Building the Kantorovich potential of three electrons on 7 sites of a diamond lattice

A finite lattice model has three electrons, at most one per site. With coordinates in units of 1/√3, the sites are A (2,3,0), B (3,2,1), C (2,1,2), D (3,0,3), E (1,2,3), F (0,1,4), G (2,3,4). The Coulomb pair energy 120/r is rounded to w = 120, 73, 63, 52, 48, 42 at squared distances r² = 1, 8/3, 11/3, 16/3, 19/3, 8. The mean occupations are ρ = A 0.3, B 0.3, C 0.6, D 0.9, E 0.3, F 0.3, G 0.3. A plan is a mixture of configurations (lists of occupied sites) with these means, and V is the least mean repulsion of any plan. No quantum state with these occupations has less.

The pair energies are
    B   C   D   E   F   G
A 120  73  48  63  42  52
B     120  73  73  48  63
C         120 120  73  73
D              73  63  63
E                 120 120
F                      73

Given any potential u on the sites, call a configuration's repulsion minus its sum of u its net energy. If c is the lowest of the 35 net energies, averaging gives V ≥ c + Σ u_i ρ_i. Start from the Hartree potential Σ_{j≠i} w_ij ρ_j, rounded: u = A 170, B 229, C 246, D 168, E 251, F 185, G 193. The lowest is BDE, with c = 219 − 229 − 168 − 251 = −429, so V ≥ −429 + 607.2 = 178.2.

If every lowest configuration has at most k electrons in a set S, but ρ(S) > k, raising u on S by δ gains δ(ρ(S) − k), until a fuller configuration ties. Each step scans many sets for an S with a large gain. It lists the configurations that are lowest, then one that ties with them soonest and its present net energy.
1. S = CD has ρ = 1.5 but gets 1 from BDE. CDE has 2 there, at 313 − 246 − 168 − 251 = −352, so δ = 77. Now u = (170, 229, 323, 245, 251, 185, 193), c = −506, V ≥ 216.7.
2. S = AF has ρ = 0.6 but gets none from BDE, CDE. ACF has 2 there, at 188 − 170 − 323 − 185 = −490, so δ = 16/2 = 8. Now u = (178, 229, 323, 245, 251, 193, 193), c = −506, V ≥ 221.5.
3. S = ABDFG has ρ = 2.1 but gets at most 2 from ACF, BDE, CDE. BDF has 3 there, at 184 − 229 − 245 − 193 = −483, so δ = 23. Now u = (201, 252, 323, 268, 251, 216, 216), c = −552, V ≥ 223.8.
4. S = ADEFG has ρ = 2.1 but gets 2 from ACF, BDE, BDF. ADE has 3 there, at 184 − 201 − 268 − 251 = −536, so δ = 16. Now u = (217, 252, 323, 284, 267, 232, 232), c = −584, V ≥ 225.4.
5. S = CD has ρ = 1.5 but gets 1 from ACF, ADE, BDE, BDF. ACD has 2 there, at 241 − 217 − 323 − 284 = −583, so δ = 1. Now u = (217, 252, 324, 285, 267, 232, 232), c = −585, V ≥ 225.9.

The lowest configurations can now be mixed into ρ, and such a plan attains the bound:
probability | configuration | repulsion | sum of u
0.3 | CDG | 120 + 73 + 63 = 256 | 841
0.2 | BDE | 73 + 73 + 73 = 219 | 804
0.1 | ACD | 73 + 48 + 120 = 241 | 826
0.1 | ACF | 73 + 42 + 73 = 188 | 773
0.1 | ADE | 48 + 63 + 73 = 184 | 769
0.1 | BDF | 73 + 48 + 63 = 184 | 769
0.1 | CDF | 120 + 73 + 63 = 256 | 841
Hence V = 0.3·256 + 0.2·219 + 0.1·241 + 0.1·188 + 0.1·184 + 0.1·184 + 0.1·256 = 225.9, which is 77.58 below the mean field, Σ_{i<j} w_ij ρ_i ρ_j = 303.48. Relative to that 77.58, the gap was 61% initially, 12% after step 1, 2.7% after step 3 and 0.64% after step 4.

An error in the potential leaves the bound valid, at this price:
change | a lowest configuration | change in c | change in Σ u_i ρ_i | loss
u_D + 5 | ACD | −5 | 4.5 | 0.5
u_D − 5 | ACF | 0 | −4.5 | 4.5
u_C + 5 | ACD | −5 | 3 | 2
u_C − 5 | ADE | 0 | −3 | 3
u_A + 5 | ACD | −5 | 1.5 | 3.5
u_A − 5 | BDE | 0 | −1.5 | 1.5
u_B + 5 | BDE | −5 | 1.5 | 3.5
u_B − 5 | ACD | 0 | −1.5 | 1.5